Klein–Gordon levels of a spinless particle in the Pöschl–Teller well, from both sides

In the continuum in two dimensions (ħ = c = 1, unit mass), (E − V)²ψ = (1 − ∇²)ψ with V = −1.2 sech²(0.5r). Bound the lowest positive E for m = 0 and |m| = 1. Errors are relative to the binding energy 1 − E.

Bounds are rounded outwards (lower ones down, upper ones up). Errors come from the printed numbers.

In each sector, and for any φ(r), completing a square gives 1 − ∇² ≥ M = 1 + φ′ + (2|m| + 1)φ/r − φ². A solution needs (E − V)² ≥ M somewhere, and V ≤ 0, so E ≥ inf L with L = V + √M. From above, a trial energy E < 1 is at or above the level once ⟨(E − V)²⟩ ≥ 1 + ⟨p²⟩ in some state, so any reduced radial function u gives E ≤ ⟨V⟩ + √(1 + ⟨p²⟩ − ⟨V²⟩ + ⟨V⟩²). From a simple start, and with coefficients from convex optimization, each step adds the term that does best and can be rounded and proved in interval arithmetic, with near ties going to the shorter formula. A few of the others, picked by rank, are compared with it, using unrounded and uncertified optima. The tables give L at a few radii, the lower bound's error, and the time to round and prove it. Errors are measured from the middle of a validated node count's interval.

Take m = 0.
1. With φ = 0.6, M = 0.6/r + 0.64 and L ≥ 0.152, tightest at r ≈ 0.81.
2. Adding r/(4 + r²) removes 78% of the error. That gain would be 98% as large with e^(−r) and 23% with r/√(25 + r²). The constant drops out. With φ = 3r/(4 + r²), M = 1 + 6/(4 + r²) − 15r²/(4 + r²)² and L ≥ 0.317, tightest at r ≈ 1.2.
3. Adding r/(25 + r²) removes 86% of the error. That gain would be 97% as large with r/√(4 + r²) and 2.0% with r/(0.05 + r). With φ = 1.9r/(4 + r²) + 6.5r/(25 + r²), M = 1 + 3.8/(4 + r²) + 13/(25 + r²) − 7.41r²/(4 + r²)² − 24.7r²/((25 + r²)(4 + r²)) − 55.25r²/(25 + r²)² and L ≥ 0.3569, tightest at r ≈ 1.0.
4. Adding r/√(1 + r²) removes 73% of the error. That gain would be 90% as large with r/(1 + r²) and under 1% with e^(−r). With φ = 2.3r/(4 + r²) + 6.84r/(25 + r²) − 0.129r/√(1 + r²), φ′ + φ/r = 18.4/(4 + r²)² + 342/(25 + r²)² − 0.129(2 + r²)/(1 + r²)^(3/2) and L ≥ 0.3617, tightest at r ≈ 0, 1.2 and 3.2.
A node count gives 0.3634836 < E < 0.3634837.
step | L(0.1) | L(0.46) | L(0.98) | L(1.7) | L(3) | error | time
1 | 1.380 | 0.256 | 0.167 | 0.370 | 0.700 | 33% | 20 ms
2 | 0.380 | 0.360 | 0.322 | 0.352 | 0.597 | 7.3% | 40 ms
3 | 0.3713 | 0.3653 | 0.3570 | 0.3680 | 0.3722 | 1.0% | 90 ms
4 | 0.3620 | 0.3639 | 0.3624 | 0.3643 | 0.3627 | 0.28% | 0.2 s
u = √r e^(−0.69r) has ⟨p²⟩ = 0.4761, ⟨V⟩ ≈ −0.7729 and ⟨V²⟩ ≈ 0.7080, so the root is about 1.1685 and E ≤ 0.396 (5.1%). u = √r e^(−1.15√(r² + 2.25)) has ⟨p²⟩ ≈ 0.4961903, ⟨V⟩ ≈ −0.8277954 and ⟨V²⟩ ≈ 0.7621381, so the root is about 1.1913427 and E ≤ 0.363548 (0.010%). The Schrödinger level, near 0.4189 with its rest mass, is too high by about 8.7%.

Take |m| = 1.
1. With φ = 0.74, M = 2.22/r + 0.4524 and L ≥ 0.661, tightest at r ≈ 1.3 and ∞.
2. Adding r/(4 + r²) removes 60% of the error. That gain would be 98% as large with r e^(−0.5r). The constant drops out. With φ = 3.5r/(4 + r²), M = 1 + 14/(4 + r²) − 19.25r²/(4 + r²)² and L ≥ 0.736, tightest at r ≈ 1.8.
3. Adding r/(25 + r²) removes 84% of the error. That gain would be 93% as large with r e^(−0.2r). With φ = 2.3r/(4 + r²) + 5.16r/(25 + r²), M = 1 + 9.2/(4 + r²) + 20.64/(25 + r²) − 9.89r²/(4 + r²)² − 23.736r²/((25 + r²)(4 + r²)) − 36.9456r²/(25 + r²)² and L ≥ 0.7786, tightest at r ≈ 1.5 and 4.8.
A node count gives 0.786435 < E < 0.786436.
step | L(0.5) | L(1.1) | L(1.8) | L(2.9) | L(5) | error | time
1 | 1.084 | 0.672 | 0.714 | 0.866 | 0.915 | 59% | 20 ms
2 | 0.879 | 0.783 | 0.736 | 0.800 | 0.922 | 24% | 40 ms
3 | 0.8150 | 0.7850 | 0.7810 | 0.7919 | 0.7789 | 3.7% | 90 ms
u = r^(3/2) e^(−0.86r) has ⟨p²⟩ = 0.7396, ⟨V⟩ ≈ −0.48712 and ⟨V²⟩ ≈ 0.33225, so the root is about 1.28243 and E ≤ 0.7954 (4.2%). u = r^(3/2) e^(−1.06√(r² + 1.44)) has ⟨p²⟩ ≈ 0.782054, ⟨V⟩ ≈ −0.516670 and ⟨V²⟩ ≈ 0.349799, so the root is about 1.303535 and E ≤ 0.78687 (0.20%).

Without the node counts, the best bounds above put the step from one of these levels to the next between 0.415 and 0.426.